Is there a bond in the 3pσ state of NeH¹⁰⁺?

An electron in ℝ³ has H = −½Δ − 10/r_A − 1/r_B in atomic units, with A and B fixed R apart. In ξ = (r_A+r_B)/R and η = (r_B−r_A)/R, the level that becomes 3p in the united atom, 3pσ, has axial angular momentum m = 0, one node in ξ and one node in η. With its energy E(R), does W = E + 10/R have a well, or dip under its limit at infinite R?

Bounds are rounded outwards (lower ones down, upper ones up), with distances after "good to" rounded up. The percentage and the limit on t come from the printed numbers, and are rounded down.

2sσ and 3pσ never cross, so at large R they end at −25/2 (n = 2 on A) and −50/9 (n = 3 on A), 3pσ with parabolic numbers n₁ = 1, n₂ = 1. There W ≈ −50/9 + 9/R + 9/(25R³) (uncertified), which repels at long range through the charges 1 and 9 of the fragments.

With E = −2p²/R², 2r_Ar_B(H−E) is the sum of X = −∂(ξ²−1)∂ + p²(ξ²−1) − 11Rξ on ξ > 1 and Y = −∂(1−η²)∂ + p²(1−η²) − 9Rη on |η| < 1. X's second eigenvalue α and Y's second β grow with p and cancel at the level, so 3pσ lies above a trial energy exactly when α + β > 0 there. On Laguerre and Legendre series, X and Y are diagonal plus a sum of squares. Dropping the squares beyond a cut gives exact floors under α and β, and zeroing the coefficients beyond it gives ceilings. At R = 15.2, cuts at N Laguerre and L Legendre terms give:
N | L | W ≥ | W ≤ | above −50/9?
3 | 11 | −6.754 | −4.102 | undecided
3 | 13 | −5.837 | −4.600 | undecided
3 | 15 | −5.338 | −4.852 | yes
3 | 17 | −5.043 | −4.940 | yes
3 | 19 | −4.975 | −4.960 | yes
3 | 21 | −4.965 | −4.963 | yes

By the virial theorem the product RE falls as R grows, with slope −⟨−½Δ⟩. So a floor under E at R keeps W ≥ −50/9 inwards as far as (RE + 10)/(−50/9). From R = 20:
E(20) ≥ −5.61, so RW ≥ 20×(−5.61) + 10 = −102.2, good to 18.4.
E(18.4) ≥ −5.61, so RW ≥ 18.4×(−5.61) + 10 = −93.224, good to 16.8.
E(16.8) ≥ −5.62, so RW ≥ 16.8×(−5.62) + 10 = −84.416, good to 15.2.
E(15.2) ≥ −5.63, so RW ≥ 15.2×(−5.63) + 10 = −75.576, good to 13.7.
E(13.7) ≥ −5.63, so RW ≥ 13.7×(−5.63) + 10 = −67.131, good to 12.1.
E(12.1) ≥ −5.64, so RW ≥ 12.1×(−5.64) + 10 = −58.244, good to 10.5.
E(10.5) ≥ −5.66, so RW ≥ 10.5×(−5.66) + 10 = −49.43, good to 8.9.
E(8.9) ≥ −5.67, so RW ≥ 8.9×(−5.67) + 10 = −40.463, good to 7.3.
E(7.3) ≥ −5.7, so RW ≥ 7.3×(−5.7) + 10 = −31.61, good to 5.7.
E(5.7) ≥ −5.73, so RW ≥ 5.7×(−5.73) + 10 = −22.661, good to 4.1.
E(4.1) ≥ −5.8, so RW ≥ 4.1×(−5.8) + 10 = −13.78, good to 2.5.
E(2.5) ≥ −5.94, so RW ≥ 2.5×(−5.94) + 10 = −4.85, good to 0.9.
E(0.9) ≥ −6.42, so RW ≥ 0.9×(−6.42) + 10 = 4.222, which isn't negative.
These 13 steps (80 ms) prove W ≥ −50/9 for all R ≤ 20. They exclude neither a well above −50/9 nor one beyond 20. The 9/R alone would allow steps of 9/(50/9) ≈ 1.62; the first is 1.6, and the shortest but the last 1.5.

At R = 15.2, E ≤ −5.6212 lies at least 0.0656 under −50/9, which is at least 9.97% of the repulsion 10/15.2. Multiplying both charges by t and dividing R by t multiplies E by t² and the repulsion by t³, so 3pσ would dip under its limit for t < 0.0997.